Electron capture from hydrogen (n = 3) into B⁴⁺ (n = 11)

An electron in ℝ³ has H = −½Δ − 5/r_A − 1/r_B in atomic units, with A and B fixed R apart. In ξ = (r_A+r_B)/R and η = (r_B−r_A)/R, the level 11mπ of BH⁵⁺ has axial angular momentum m = 1, one node in ξ and 8 nodes in η, and 12nπ has one more in η (the names are those of the united atom). How close do their energies E come for 50 ≤ R ≤ 80?

Bounds are rounded outwards (lower ones down, upper ones up). Percentages and the tables' bounds on the gap come from the printed numbers.

A's n = 11 parabolic state with n₁ = 1, n₂ = 8 has E ≈ −0.1033 − 1/R − 231/(10R²) − 421.1/R³, and B's n = 3 state with n₂ = 0 has E ≈ −1/18 − 5/R + 45/(2R²) + 45/R³. To order 1/R these uncertified curves meet at 4/(52/1089) = 83.8, and with all their terms at 67.5. Their combinations have 8 + 0 = 8 or 9 nodes in η.

With E = −2p²/R², 2r_Ar_B(H−E) is the sum of X = −∂(ξ²−1)∂ + 1/(ξ²−1) + p²(ξ²−1) − 6Rξ on ξ > 1 and Y = −∂(1−η²)∂ + 1/(1−η²) + p²(1−η²) − 4Rη on |η| < 1. Both levels use X's second eigenvalue α, with Y's ninth or tenth β. Those never coincide, so 11mπ and 12nπ can't cross. As α + β grows with p and vanishes at a level, the level is above a trial energy exactly when α + β > 0 there. On Laguerre and Legendre series, X and Y are diagonal plus a sum of squares. Dropping the squares beyond a cut gives exact floors under α and β, and zeroing the coefficients beyond it gives ceilings.
At R = 67.85 and p = 16.96, 11mπ has α ≤ −316.9 and β ≤ 316.8, so α + β ≤ −0.1, and 12nπ has α ≥ −316.95 and β ≥ 317.01, so α + β ≥ 0.06. In Y, 287.6(1−η²) − 271.4η crests at η = −0.47 with the value 351.6, 34.8 above 11mπ's β ≈ 316.8, so the electron has to tunnel from B to A.

At 67.85, cuts at N Laguerre and L Legendre terms give:
N | L | 11mπ | 12nπ | apart by at least | time
3 | 19 | [−0.213, −0.124] | [−0.184, −0.113] | overlap | 10 ms
4 | 21 | [−0.178, −0.124] | [−0.147, −0.119] | overlap | 10 ms
4 | 24 | [−0.1286, −0.1249] | [−0.1258, −0.1239] | overlap | 10 ms
4 | 27 | [−0.12581, −0.12500] | [−0.12553, −0.12485] | overlap | 20 ms
5 | 30 | [−0.125079, −0.125064] | [−0.124931, −0.124916] | 0.000133 | 20 ms
6 | 30 | [−0.125067, −0.125065] | [−0.124919, −0.124917] | 0.000146 | 20 ms

From 50 to 80 the two trade places. The last column has each one's probability (uncertified) of being on B's side of the crest in Y's potential.
R | 11mπ | 12nπ | gap ≤ | on B
50 | [−0.149, −0.148] | [−0.139, −0.138] | 0.011 | 0.94, 0.15
67.5 | [−0.12537, −0.12536] | [−0.12513, −0.12512] | 0.00025 | 0.86, 0.14
67.7 | [−0.12519, −0.12518] | [−0.12502, −0.12501] | 0.00018 | 0.71, 0.29
67.85 | [−0.1250660, −0.1250659] | [−0.1249178, −0.1249177] | 0.000149 | 0.48, 0.52
68 | [−0.12497, −0.12496] | [−0.12481, −0.12480] | 0.00017 | 0.26, 0.74
68.5 | [−0.12471, −0.12470] | [−0.12435, −0.12434] | 0.00037 | 0.03, 0.97
80 | [−0.1205, −0.1204] | [−0.1149, −0.1148] | 0.0057 | <0.01, >0.99

A table says nothing between its rows, but the product RE falls as R grows, by the virial theorem. So on a stretch [x, y] the gap is at least (y × 12nπ's floor at y − x × 11mπ's ceiling at x)/y. For instance,
on [76.4, 80], (76.4×0.1216 − 80×0.1149)/80 ≥ 0.00122;
on [73.9, 76.4], (73.9×0.1224 − 76.4×0.1176)/76.4 ≥ 0.000794;
on [72.2, 73.9], (72.2×0.1231 − 73.9×0.1196)/73.9 ≥ 0.000668;
on [67.883, 67.917], (67.883×0.125042 − 67.917×0.124868)/67.917 ≥ 0.000111;
on [67.849, 67.883], (67.849×0.125066 − 67.883×0.124894)/67.883 ≥ 0.000109;
on [67.815, 67.849], (67.815×0.125092 − 67.849×0.124919)/67.849 ≥ 0.000110;
on [53.1, 57.4], (53.1×0.1434 − 57.4×0.1315)/57.4 ≥ 0.00115;
on [50, 53.1], (50×0.1486 − 53.1×0.1353)/53.1 ≥ 0.00462.
38 stretches prove a gap of at least 0.000100, 60 stretches (1.5 s) prove 0.000135, and 124 stretches (3.3 s) prove 0.000146. So the least gap is in [0.000146, 0.000149], which fixes it to 2.1%; its top end is 0.27% of hydrogen's n = 3 binding energy.

The slopes of the two series differ by 4/R² − 91.2/R³ − 1398/R⁴ = 0.000511 at R = 67.9. With that, Landau–Zener theory (no bound) gives even odds of capture in one passage at the radial speed π(0.000149)²/(2 ln 2 × 0.000511) = 9.8×10⁻⁵.